Bounds without integrals for a well between two plateaus

(a) A particle on the line has H = −d²/dx² + V with V = 4 tanh⁴x + 4 tanh²x − tanh x (ħ²/2m = 1). E₀ is its lowest energy. Enclose E₀ between the extremes of local energies.
(b) As in (a), with V = 4 tanh⁴x + 4 tanh²x − 4 tanh x.
(c) As in (a), with V = 4 tanh⁴x + 4 tanh²x − 9 tanh x.

Bounds are rounded outwards (lower ones down, upper ones up). Gaps and percentages come from the rounded numbers as printed.

(a) Put t = tanh x ∈ (−1, 1), so that t′ = 1 − t² and V = 4t⁴ + 4t² − t, which tends to 9 on the left and 7 on the right.

The positive function φ = exp(−∫W dx) has the local energy U = Hφ/φ = V + W′ − W². Barta's inequality gives E₀ ≥ inf U. If φ has finite energy, its energy is an average of U, so E₀ ≤ sup U too.

With W = bt + a, U = 4t⁴ + (−b² − b + 4)t² − (2ab + 1)t + b − a², and inf U is largest near a = −0.257 and b = 1.95. For W = 2t − 1/4,
  W′ = 2 − 2t² and W² = 4t² − t + 1/16
  U = 4t⁴ − 2t² + 31/16
  U − 27/16 = 4t⁴ − 2t² + 1/4 = 4(t² − 1/4)² ≥ 0
so E₀ ≥ 27/16 > 1.68.

The same form can make sup U small instead. For W = 12t/5 − 1/5,
  W′ = 12/5 − 12t²/5 and W² = 144t²/25 − 24t/25 + 1/25
  U = 4t⁴ − 104t²/25 − t/25 + 59/25
  19/8 − U = −4t⁴ + 104t²/25 + t/25 + 3/200 = (2/75)(t + 3/4)² + 4t²(t + 1)(1 − t) + 2t²/15 ≥ 0
so E₀ ≤ 19/8 < 2.38. Here W runs from −13/5 to 11/5, so φ decays at both ends.

So 1.68 ≤ E₀ ≤ 2.38, a gap of 36% of the zero-point energy (1.94). Numerically (uncertified) E₀ ≈ 1.881. On the same scale the lower bound misses it by 10%, and the upper by 26%.

(b) Put t = tanh x ∈ (−1, 1), so that t′ = 1 − t² and V = 4t⁴ + 4t² − 4t, which tends to 12 on the left and 4 on the right.

With W = bt + a, U = 4t⁴ + (−b² − b + 4)t² − (2ab + 4)t + b − a², and inf U is largest near a = −0.933 and b = 2.14. For W = 2t − 1,
  W′ = 2 − 2t² and W² = 4t² − 4t + 1
  U = 4t⁴ − 2t² + 1
  U − 3/4 = 4t⁴ − 2t² + 1/4 = 4(t² − 1/4)² ≥ 0
so E₀ ≥ 3/4 = 0.75.

The same form can make sup U small instead. For W = 14t/5 − 6/5,
  W′ = 14/5 − 14t²/5 and W² = 196t²/25 − 168t/25 + 36/25
  U = 4t⁴ − 166t²/25 + 68t/25 + 34/25
  5/3 − U = −4t⁴ + 166t²/25 − 68t/25 + 23/75 = (t − 1/5)²[(1 − t)(4t + 28/5) + 142/1025] + (432/1025)(t − 77/180)² ≥ 0
so E₀ ≤ 5/3 < 1.67. Here W runs from −4 to 8/5, so φ decays at both ends.

With W = kt² + bt + a, U = (4 − k²)t⁴ − (2bk + 2k)t³ + (−2ak − b² − b + 4)t² + (−2ab + 2k − 4)t + b − a², and inf U is largest near a = −0.867, b = 1.80 and k = 0.650. For W = t²/2 + 19t/10 − 9/10,
  W′ = −t³ − 19t²/10 + t + 19/10 and W² = t⁴/4 + 19t³/10 + 271t²/100 − 171t/50 + 81/100
  U = 15t⁴/4 − 29t³/10 − 61t²/100 + 21t/50 + 109/100
  U − 97/100 = (15/4)(t² − 29t/75 − 1/6)² + (19/300)(t − 1/2)² + 2t²/125 ≥ 0
so E₀ ≥ 97/100 = 0.97.

The same form can make sup U small instead. For W = 2t²/5 + 5t/2 − 13/10,
  W′ = −4t³/5 − 5t²/2 + 4t/5 + 5/2 and W² = 4t⁴/25 + 2t³ + 521t²/100 − 13t/2 + 169/100
  U = 96t⁴/25 − 14t³/5 − 371t²/100 + 33t/10 + 81/100
  1197/800 − U = (t − 3/8)²[(1 − t)(96t/25 + 98/25) + 573/4000] + (507/4000)(t − 99/104)² ≥ 0
so E₀ ≤ 1197/800 < 1.50. Here W runs from −17/5 to 8/5, so φ decays at both ends.

So 0.97 ≤ E₀ ≤ 1.50, a gap of 27% of the zero-point energy (1.97). Numerically (uncertified) E₀ ≈ 1.115. On the same scale the lower bounds 0.75 and 0.97 miss it by 19% and 7.4%, and the upper bounds 1.67 and 1.50 by 28% and 20%.

(c) Put t = tanh x ∈ (−1, 1), so that t′ = 1 − t² and V = 4t⁴ + 4t² − 9t, which tends to 17 on the left and −1 on the right.

With W = bt² + a, U = (4 − b²)t⁴ − 2bt³ + (4 − 2ab)t² + (2b − 9)t − a², and inf U is largest near a = −1.00 and b = 2.00. For W = 2t² − 1,
  W′ = 4t − 4t³ and W² = 4t⁴ − 4t² + 1
  U = −4t³ + 8t² − 5t − 1
  U + 2 = −4t³ + 8t² − 5t + 1 = 4(1 − t)(t − 1/2)² ≥ 0
so E₀ ≥ −2.

With W = kt² + bt + a, U = (4 − k²)t⁴ − (2bk + 2k)t³ + (−2ak − b² − b + 4)t² + (−2ab + 2k − 9)t + b − a², and inf U is largest near a = −1.82, b = 1.57 and k = 1.13. For W = 7t²/6 + 23t/15 − 9/5,
  W′ = −7t³/3 − 23t²/15 + 7t/3 + 23/15 and W² = 49t⁴/36 + 161t³/45 − 416t²/225 − 138t/25 + 81/25
  U = 95t⁴/36 − 266t³/45 + 971t²/225 − 86t/75 − 128/75
  U + 911/500 = (t − 1/5)²[(95/36)(t − 23/25)² + 47/39375] + (289/8750)(t − 226/255)² ≥ 0
so E₀ ≥ −911/500 = −1.822.

The same form can make sup U small instead. For W = t²/2 + 21t/8 − 37/16,
  W′ = −t³ − 21t²/8 + t + 21/8 and W² = t⁴/4 + 21t³/8 + 293t²/64 − 777t/64 + 1369/256
  U = 15t⁴/4 − 29t³/8 − 205t²/64 + 265t/64 − 697/256
  −33/20 − U = (t − 1/2)²[(1 − t)(15t/4 + 31/8) + 9/224] + (45/448)(t − 29/30)² ≥ 0
so E₀ ≤ −33/20 = −1.65. Here W runs from −71/16 to 13/16, so φ decays at both ends.

So −1.822 ≤ E₀ ≤ −1.650, a gap of 22% of the binding energy (0.784 below the continuum at −1). Numerically (uncertified) E₀ ≈ −1.7844. On the same scale the lower bounds −2.000 and −1.822 miss it by 28% and 4.8%, and the upper by 17%.